Example 1. Bounds on the energy as Fe–Cl changes: FeCl (doublet), in 6-31G

FeCl. Its nuclei are fixed at these points, in Å:
Fe 0 0 −0.842
Cl 0 0 1.288
We keep 15 electrons in 26 localized ROHF/6-31G orbitals of the doublet, and freeze 28 core electrons. They are 7 filled, 1 half filled, 2 empty valence and 16 outer. We vary Fe–Cl, and find the orbitals anew at each point.

At each point H is the Hamiltonian in those orbitals, defined by its integrals rounded to doubles, and E₀ is its lowest doublet energy, in this finite basis and not the continuum. Energies are in millihartree, measured from −1721.60493 hartree. Hartree–Fock means the solution that our iterations reach, which need not be the lowest. Bounds are proved, rounding errors included, and other numbers are only computed. The bounds are rounded outwards, and the windows between them come from the printed numbers. A solve can stop short of its optimum, usually by under 0.1 millihartree, so two solves of the same program can differ slightly.

A lower bound L comes from a semidefinite program that writes H − L as a sum of squares, plus terms that vanish at this electron number and spin. The P, Q and G conditions supply the squares O†O in which O is a sum of terms a_p a_q (P), of terms a†_p a†_q (Q), or of terms a†_p a_q and a constant (G). The T2′ condition supplies (C + u)†(C + u) + (C + v)(C + v)†, whose three-body parts cancel. Here C is a sum of cubic terms a†_p a_q a_r, and u and v are sums of single annihilators. The T1 condition supplies C†C + CC† with C a sum of terms a_p a_q a_r. We take the state with S_z = S, and call cubic terms doublet or quartet as they change S_z by ½ or 3/2. The quartet part of T2′ has no u or v, so it is plain T2. The dual program minimizes the energy over one- and two-electron density matrices that give the vanishing terms a zero mean and no allowed square a negative one. No real state need have these relaxed density matrices. A square's mean is a quadratic form in its coefficients, so each condition says that this form's matrix has no negative eigenvalue. To write it, we normal-order the terms with respect to Hartree–Fock, and count distinct products of spin-orbital operators as orthonormal.

In the tables of lower bounds, each row adds its own conditions to P, Q and G. T2′ there means its doublet part. Some rows restrict the index triples pqr of C, but not u and v. Occupied means filled or half filled in Hartree–Fock, and outer orbitals are the empty ones beyond the valence shells. Before the bound comes the lowest eigenvalue of the added matrix at the relaxed density matrices of P, Q and G (in the last row, of T1 and the T2 quartet at those of T2′), in thousandths. A negative eigenvalue is a violation, and any above −0.05 is shown as 0. The charge is the net charge of Cl, from intrinsic atomic orbitals (built on a minimal ANO-RCC basis, with no 4p shell on Fe), with each outer orbital counted on its own atom.

Upper bounds come from selected-CI trial states of up to about a million determinants. For each state we try two or more choices of orbitals and starting point, suggested by a rough solve with the whole T2′ doublet, and keep the most promising. The number in brackets after each upper bound is the state's second-order perturbation correction, which estimates how far the bound is from the truth, unless the search has missed a lower state. Where a second-order correction has too many terms to sum, we estimate it from a random sample of them. After the rough solve, each solve starts near the trial state's density matrices or from an earlier solution, so a relaxed value that hardly affects the lower bound can stay too close to the trial state's.

To gauge the correlation, we look at some of the strongest pair excitations, which move both electrons of a filled orbital i to an empty one a. Each couples to Hartree–Fock by K = (ia|ia) and lies Δ above it, so mixing in that one alone changes the energy by Δ/2 − √(Δ²/4 + K²). We also test some standard approximations, for the same H, against the bounds, and round them towards the bounds. The Hartree–Fock and coupled-cluster equations have several solutions, and we give the ones that our iterations reach. Our Hartree–Fock solution need not be the lowest, and the approximations' errors depend on it. A leading U means that the method starts from unrestricted Hartree–Fock. Such a method mixes spins, so it may describe a lower state of another spin. We seek an unrestricted Hartree–Fock solution from ten random starts, go on with the most promising, and give it wherever it converges to more than 0.1 below the restricted one. We discard a search that doesn't converge, even if it has already gone far lower.

At 2.13 Å.
Hartree–Fock gives 0.0. Our unrestricted search doesn't converge to a solution more than 0.1 lower here, so we discard it, however low it has gone.
Pair excitations: dx²−y²(Fe) → dxy(Fe) has K = 19 and Δ = 4, which give −17.1; dyz(Fe) → dxy(Fe) has K = 35 and Δ = 156, which give −7.5.
Approximations: MP2 −123.1, CCSD −154.4, CCSD(T) −159.6.
The trial state has the natural occupations …, 1.74, 1.14, 1.14, 1.00, 0.21, … and the charge −0.72, and gives E₀ ≤ −197.2 (−1.9).
conditions | T2′ triples | lowest eigenvalue | E₀ ≥ | window | relaxed charge
P, Q and G alone | 0 | – | −327.8 | 130.6 | −0.59
T1 | – | −106.2 | −301.6 | 104.4 | −0.57
T2 quartet | – | −27.6 | −317.6 | 120.4 | −0.60
T2′ with at least two indices occupied | 3968 | −139.4 | −298.3 | 101.1 | −0.60
T2′ with p occupied | 5408 | −84.6 | −311.7 | 114.5 | −0.60
T2′ in full | 17576 | −199.3 | −227.4 | 30.2 | −0.64
T2′, T1 and the T2 quartet | – | −2.4 | −226.6 | 29.4 | −0.65
Too high: MP2 by at least 74.1, CCSD by at least 42.8 and CCSD(T) by at least 37.6.

At 2.45 Å.
Hartree–Fock gives −0.1. Our unrestricted search doesn't converge to a solution more than 0.1 lower here, so we discard it, however low it has gone.
Pair excitations: dx²−y²(Fe) → dxy(Fe) has K = 19 and Δ = 4, which give −17.1; dyz(Fe) → dxy(Fe) has K = 35 and Δ = 154, which give −7.6.
Approximations: MP2 −118.1, CCSD −148.6, CCSD(T) −153.8.
The trial state has the natural occupations …, 1.39, 1.23, 1.15, 0.93, 0.68, … and the charge −0.76, and gives E₀ ≤ −196.1 (−1.9).
conditions | T2′ triples | lowest eigenvalue | E₀ ≥ | window | relaxed charge
P, Q and G alone | 0 | – | −321.8 | 125.7 | −0.61
T1 | – | −99.2 | −294.8 | 98.7 | −0.58
T2 quartet | – | −22.0 | −313.7 | 117.6 | −0.62
T2′ with at least two indices occupied | 3968 | −131.4 | −295.4 | 99.3 | −0.60
T2′ with p occupied | 5408 | −77.0 | −308.8 | 112.7 | −0.62
T2′ in full | 17576 | −193.3 | −226.0 | 29.9 | −0.65
T2′, T1 and the T2 quartet | – | −2.6 | −224.0 | 27.9 | −0.68
Too high: MP2 by at least 78.0, CCSD by at least 47.5 and CCSD(T) by at least 42.3.

At 2.90 Å.
Hartree–Fock gives 31.2. Our unrestricted search doesn't converge to a solution more than 0.1 lower here, so we discard it, however low it has gone.
Pair excitations: dx²−y²(Fe) → dxy(Fe) has K = 19 and Δ = 5, which give −16.7; dyz(Fe) → dxy(Fe) has K = 35 and Δ = 155, which give −7.5.
Approximations: MP2 −84.4, CCSD −114.4, CCSD(T) −121.3.
The trial state has the natural occupations …, 1.41, 1.11, 1.02, 1.00, 0.88, … and the charge −0.73, and gives E₀ ≤ −166.5 (−1.5).
conditions | T2′ triples | lowest eigenvalue | E₀ ≥ | window | relaxed charge
P, Q and G alone | 0 | – | −293.6 | 127.1 | −0.56
T1 | – | −90.6 | −267.4 | 100.9 | −0.49
T2 quartet | – | −15.7 | −286.6 | 120.1 | −0.57
T2′ with at least two indices occupied | 3968 | −125.1 | −271.0 | 104.5 | −0.53
T2′ with p occupied | 5408 | −72.5 | −283.4 | 116.9 | −0.55
T2′ in full | 17576 | −182.0 | −203.0 | 36.5 | −0.58
T2′, T1 and the T2 quartet | – | −4.4 | −197.9 | 31.4 | −0.60
Too high: MP2 by at least 82.1, CCSD by at least 52.1 and CCSD(T) by at least 45.2.

At 3.45 Å.
Hartree–Fock gives 70.3. Our unrestricted search doesn't converge to a solution more than 0.1 lower here, so we discard it, however low it has gone.
Pair excitations: dx²−y²(Fe) → dxy(Fe) has K = 19 and Δ = 5, which give −16.7; dyz(Fe) → dz²(Fe) has K = 25 and Δ = 65, which give −8.5.
Approximations: MP2 −44.3. Our CCSD iterations don't converge.
The trial state has the natural occupations …, 1.49, 1.13, 1.00, 0.99, 0.86, … and the charge −0.44, and gives E₀ ≤ −133.5 (−0.86).
conditions | T2′ triples | lowest eigenvalue | E₀ ≥ | window | relaxed charge
P, Q and G alone | 0 | – | −266.5 | 133.0 | −0.44
T1 | – | −83.8 | −241.7 | 108.2 | −0.34
T2 quartet | – | −23.9 | −259.9 | 126.4 | −0.45
T2′ with at least two indices occupied | 3968 | −119.1 | −247.5 | 114.0 | −0.41
T2′ with p occupied | 5408 | −63.1 | −258.3 | 124.8 | −0.43
T2′ in full | 17576 | −166.7 | −179.9 | 46.4 | −0.47
T2′, T1 and the T2 quartet | – | −6.3 | −171.6 | 38.1 | −0.44
Too high: MP2 by at least 89.2.

At 4.10 Å.
Hartree–Fock gives 104.4, and unrestricted 12.2 with ⟨S²⟩ = 2.70.
Pair excitations: dx²−y²(Fe) → dxy(Fe) has K = 19 and Δ = 5, which give −16.7; dyz(Fe) → dz²(Fe) has K = 25 and Δ = 62, which give −8.8.
Approximations: MP2 −10.4, UMP2 −91.5. Our CCSD and UCCSD iterations don't converge.
The trial state has the natural occupations …, 1.37, 1.37, 1.00, 0.98, 0.80, … and the charge −0.06, and gives E₀ ≤ −119.5 (−1.2).
conditions | T2′ triples | lowest eigenvalue | E₀ ≥ | window | relaxed charge
P, Q and G alone | 0 | – | −252.7 | 133.2 | −0.30
T1 | – | −81.9 | −227.9 | 108.4 | −0.18
T2 quartet | – | −29.3 | −246.1 | 126.6 | −0.30
T2′ with at least two indices occupied | 3968 | −119.2 | −235.7 | 116.2 | −0.28
T2′ with p occupied | 5408 | −63.2 | −245.3 | 125.8 | −0.28
T2′ in full | 17576 | −163.2 | −167.3 | 47.8 | −0.34
T2′, T1 and the T2 quartet | – | −12.5 | −157.6 | 38.1 | −0.24
Too high: MP2 by at least 109.1 and UMP2 by at least 28.0.

At 4.95 Å.
Hartree–Fock gives 87.8, and unrestricted 13.2 with ⟨S²⟩ = 2.67.
Pair excitations: dx²−y²(Fe) → dxy(Fe) has K = 19 and Δ = 4, which give −17.1; dxz(Fe) → dz²(Fe) has K = 25 and Δ = 57, which give −9.4.
Approximations: MP2 −20.3, CCSD −56.3, CCSD(T) −61.0, UMP2 −89.3. Our UCCSD iterations don't converge.
The trial state has the natural occupations …, 1.49, 1.00, 1.00, 0.99, 0.99, … and the charge 0.00, and gives E₀ ≤ −118.9 (−0.12).
conditions | T2′ triples | lowest eigenvalue | E₀ ≥ | window | relaxed charge
P, Q and G alone | 0 | – | −247.1 | 128.2 | −0.23
T1 | – | −83.7 | −223.1 | 104.2 | −0.09
T2 quartet | – | −23.6 | −240.4 | 121.5 | −0.23
T2′ with at least two indices occupied | 3968 | −116.6 | −230.3 | 111.4 | −0.22
T2′ with p occupied | 5408 | −69.6 | −240.4 | 121.5 | −0.21
T2′ in full | 17576 | −164.9 | −162.3 | 43.4 | −0.25
T2′, T1 and the T2 quartet | – | −17.7 | −153.2 | 34.3 | −0.12
Too high: MP2 by at least 98.6, CCSD by at least 62.6, CCSD(T) by at least 57.9 and UMP2 by at least 29.6.

The best bounds put the energy relative to 2.13 Å in these intervals.
point | at least | at most
2.45 Å | −26.8 | 30.5
2.90 Å | −0.7 | 60.1
3.45 Å | 25.6 | 93.1
4.10 Å | 39.6 | 107.1
4.95 Å | 44.0 | 107.7
They prove that the lowest of these points is 2.13 Å, 2.45 Å or 2.90 Å, but don't decide which.

Example 2. Bounds on the energy as the distance changes: MgN at 1.79 Å (quartet), in cc-pVDZ

The definitions and methods carry over from above, with every symbol now referring to this example.

MgN, with its nuclei 1.79 Å apart along z. We keep 7 electrons in 26 localized ROHF/cc-pVDZ orbitals of the quartet, and freeze 12 core electrons. They are 2 filled, 3 half filled, 3 empty valence and 18 outer. We vary the distance, and find the orbitals anew at each point.

At each point H is the Hamiltonian in those orbitals, defined by its integrals rounded to doubles, and E₀ is its lowest quartet energy, in this finite basis and not the continuum. Energies are in millihartree, measured from −253.95963 hartree.

The charge is the net charge of N, from intrinsic atomic orbitals (built on a minimal ANO-RCC basis, with the valence p shell on Mg), with each outer orbital counted on its own atom.

Our Hartree–Fock solution need not be the lowest, and the approximations' errors depend on it.

At 1.58 Å.
Hartree–Fock gives 67.8. Our unrestricted search doesn't converge to a solution more than 0.1 lower here, so we discard it, however low it has gone.
Pair excitations: sp(N) → outer pz(N) has K = 108 and Δ = 2589, which give −4.5; sp(N) → outer dz²(N) has K = 106 and Δ = 4144, which give −2.7.
Approximations: MP2 −45.1, CCSD −64.5, CCSD(T) −67.4.
The trial state has the natural occupations 1.97, 1.94, 1.00, 0.99, 0.99, 0.04, 0.02, … and the charge −0.35, and gives E₀ ≤ −70.0 (0.00).
conditions | T2′ triples | lowest eigenvalue | E₀ ≥ | window | relaxed charge
P, Q and G alone | 0 | – | −107.8 | 37.8 | −0.34
T1 | – | −5.8 | −105.8 | 35.8 | −0.34
T2′ with no outer index | 512 | −6.2 | −106.6 | 36.6 | −0.35
T2′ with at most one outer index | 3968 | −20.4 | −77.5 | 7.5 | −0.35
T2′ in full | 17576 | −26.7 | −71.8 | 1.8 | −0.35
T2′, T1 and the T2 quartet | – | −0.2 | −71.7 | 1.7 | −0.35
Too high: MP2 by at least 24.9, CCSD by at least 5.5 and CCSD(T) by at least 2.6.

At 1.79 Å.
Hartree–Fock gives 0.0, and unrestricted −5.0 with ⟨S²⟩ = 3.76.
Pair excitations: sp(N) → outer pz(N) has K = 93 and Δ = 2716, which give −3.2; sp(N) → outer dz²(N) has K = 96 and Δ = 4431, which give −2.1.
Approximations: MP2 −115.0, CCSD −135.1, CCSD(T) −138.3, UMP2 −115.6, UCCSD −135.2, UCCSD(T) −138.3.
The trial state has the natural occupations 1.97, 1.93, 0.99, 0.99, 0.99, 0.03, 0.02, … and the charge −0.37, and gives E₀ ≤ −139.2 (0.00).
conditions | T2′ triples | lowest eigenvalue | E₀ ≥ | window | relaxed charge
P, Q and G alone | 0 | – | −167.6 | 28.4 | −0.33
T1 | – | −5.6 | −165.5 | 26.3 | −0.34
T2′ with no outer index | 512 | −6.3 | −166.6 | 27.4 | −0.34
T2′ with at most one outer index | 3968 | −19.1 | −145.1 | 5.9 | −0.36
T2′ in full | 17576 | −25.1 | −140.0 | 0.8 | −0.37
T2′, T1 and the T2 quartet | – | 0 | −140.0 | 0.8 | −0.37
Too high: MP2 by at least 24.2, CCSD by at least 4.1, CCSD(T) by at least 0.9, UMP2 by at least 23.6, UCCSD by at least 4.0 and UCCSD(T) by at least 0.9.

At 2.10 Å.
Hartree–Fock gives −16.2, and unrestricted −25.9 with ⟨S²⟩ = 3.81.
Pair excitations: σ(Mg–N) → σ*(Mg–N) has K = 67 and Δ = 1180, which give −3.8; sp(N) → outer pz(N) has K = 67 and Δ = 2950, which give −1.5.
Approximations: MP2 −135.7, CCSD −158.7, CCSD(T) −162.9, UMP2 −136.6, UCCSD −159.6, UCCSD(T) −162.9.
The trial state has the natural occupations 1.97, 1.91, 0.99, 0.99, 0.99, 0.04, 0.03, … and the charge −0.26, and gives E₀ ≤ −164.0 (0.00).
conditions | T2′ triples | lowest eigenvalue | E₀ ≥ | window | relaxed charge
P, Q and G alone | 0 | – | −188.3 | 24.3 | −0.25
T1 | – | −6.5 | −186.3 | 22.3 | −0.25
T2′ with no outer index | 512 | −5.3 | −187.6 | 23.6 | −0.26
T2′ with at most one outer index | 3968 | −18.3 | −170.0 | 6.0 | −0.26
T2′ in full | 17576 | −24.5 | −164.8 | 0.8 | −0.26
T2′, T1 and the T2 quartet | – | 0 | −164.8 | 0.8 | −0.26
Too high: MP2 by at least 28.3, CCSD by at least 5.3, CCSD(T) by at least 1.1, UMP2 by at least 27.4, UCCSD by at least 4.4 and UCCSD(T) by at least 1.1.

At 2.55 Å.
Hartree–Fock gives −21.9, and unrestricted −30.0 with ⟨S²⟩ = 3.87.
Pair excitations: s(Mg) → py(Mg) has K = 54 and Δ = 336, which give −8.5; s(Mg) → pz(Mg) has K = 47 and Δ = 441, which give −5.0.
Approximations: MP2 −124.9, CCSD −157.2, CCSD(T) −159.3, UMP2 −127.7, UCCSD −157.3, UCCSD(T) −159.4.
The trial state has the natural occupations 1.97, 1.86, 0.99, 0.99, 0.99, 0.06, 0.04, … and the charge −0.05, and gives E₀ ≤ −160.1 (0.00).
conditions | T2′ triples | lowest eigenvalue | E₀ ≥ | window | relaxed charge
P, Q and G alone | 0 | – | −180.7 | 20.6 | −0.08
T1 | – | −6.1 | −179.0 | 18.9 | −0.08
T2′ with no outer index | 512 | −6.3 | −179.8 | 19.7 | −0.08
T2′ with at most one outer index | 3968 | −16.4 | −165.7 | 5.6 | −0.07
T2′ in full | 17576 | −23.1 | −160.9 | 0.8 | −0.05
T2′, T1 and the T2 quartet | – | 0 | −160.9 | 0.8 | −0.05
Too high: MP2 by at least 35.2, CCSD by at least 2.9, CCSD(T) by at least 0.8, UMP2 by at least 32.4, UCCSD by at least 2.8 and UCCSD(T) by at least 0.7.

At 3.10 Å.
Hartree–Fock gives −31.7, and unrestricted −35.7 with ⟨S²⟩ = 3.81.
Pair excitations: s(Mg) → py(Mg) has K = 56 and Δ = 295, which give −10.3; s(Mg) → pz(Mg) has K = 53 and Δ = 347, which give −7.9.
Approximations: MP2 −129.2, CCSD −157.6, CCSD(T) −158.8, UMP2 −129.4, UCCSD −157.7, UCCSD(T) −158.8.
The trial state has the natural occupations 1.97, 1.86, 0.99, 0.99, 0.99, 0.05, 0.05, … and the charge 0.02, and gives E₀ ≤ −159.0 (−0.01).
conditions | T2′ triples | lowest eigenvalue | E₀ ≥ | window | relaxed charge
P, Q and G alone | 0 | – | −173.9 | 14.9 | −0.02
T1 | – | −7.0 | −172.5 | 13.5 | −0.01
T2′ with no outer index | 512 | −5.9 | −173.2 | 14.2 | −0.01
T2′ with at most one outer index | 3968 | −12.9 | −163.1 | 4.1 | 0.01
T2′ in full | 17576 | −19.4 | −159.5 | 0.5 | 0.02
T2′, T1 and the T2 quartet | – | 0 | −159.5 | 0.5 | 0.02
Too high: MP2 by at least 29.8, CCSD by at least 1.4, CCSD(T) by at least 0.2, UMP2 by at least 29.6, UCCSD by at least 1.3 and UCCSD(T) by at least 0.2.

At 3.75 Å.
Hartree–Fock gives −35.9, and unrestricted −38.8 with ⟨S²⟩ = 3.77.
Pair excitations: s(Mg) → px(Mg) has K = 56 and Δ = 282, which give −10.7; s(Mg) → pz(Mg) has K = 56 and Δ = 302, which give −10.0.
Approximations: MP2 −131.4, CCSD −159.3, CCSD(T) −160.0, UMP2 −131.6, UCCSD −159.3, UCCSD(T) −160.0.
The trial state has the natural occupations 1.97, 1.86, 0.99, 0.99, 0.99, 0.05, 0.05, … and the charge 0.01, and gives E₀ ≤ −160.2 (0.00).
conditions | T2′ triples | lowest eigenvalue | E₀ ≥ | window | relaxed charge
P, Q and G alone | 0 | – | −171.4 | 11.2 | −0.02
T1 | – | −6.6 | −170.3 | 10.1 | −0.01
T2′ with no outer index | 512 | −4.6 | −171.0 | 10.8 | −0.02
T2′ with at most one outer index | 3968 | −10.4 | −163.3 | 3.1 | 0.00
T2′ in full | 17576 | −16.9 | −160.4 | 0.2 | 0.01
T2′, T1 and the T2 quartet | – | −0.1 | −160.4 | 0.2 | 0.01
Too high: MP2 by at least 28.8, CCSD by at least 0.9, CCSD(T) by at least 0.2, UMP2 by at least 28.6, UCCSD by at least 0.9 and UCCSD(T) by at least 0.2.

At 4.60 Å.
Hartree–Fock gives −37.0, and unrestricted −39.7 with ⟨S²⟩ = 3.75.
Pair excitations: s(Mg) → px(Mg) has K = 56 and Δ = 278, which give −10.9; s(Mg) → pz(Mg) has K = 56 and Δ = 283, which give −10.7.
Approximations: MP2 −131.8, CCSD −159.7, CCSD(T) −160.3, UMP2 −132.1, UCCSD −159.7, UCCSD(T) −160.3.
The trial state has the natural occupations 1.97, 1.86, 0.99, 0.99, 0.99, 0.05, 0.05, … and the charge 0.00, and gives E₀ ≤ −160.4 (−0.01).
conditions | T2′ triples | lowest eigenvalue | E₀ ≥ | window | relaxed charge
P, Q and G alone | 0 | – | −170.1 | 9.7 | −0.03
T1 | – | −6.5 | −169.0 | 8.6 | −0.02
T2′ with no outer index | 512 | −3.9 | −169.8 | 9.4 | −0.02
T2′ with at most one outer index | 3968 | −8.8 | −163.2 | 2.8 | −0.01
T2′ in full | 17576 | −15.4 | −160.6 | 0.2 | 0.00
T2′, T1 and the T2 quartet | – | 0 | −160.6 | 0.2 | 0.00
Too high: MP2 by at least 28.6, CCSD by at least 0.7, CCSD(T) by at least 0.1, UMP2 by at least 28.3, UCCSD by at least 0.7 and UCCSD(T) by at least 0.1.

The best bounds put the energy relative to 1.79 Å in these intervals.
point | at least | at most
1.58 Å | 67.5 | 70.0
2.10 Å | −25.6 | −24.0
2.55 Å | −21.7 | −20.1
3.10 Å | −20.3 | −19.0
3.75 Å | −21.2 | −20.2
4.60 Å | −21.4 | −20.4
They prove that 2.10 Å is the lowest of these points. They also prove a barrier along this path, since 3.10 Å lies above a point on each side of it.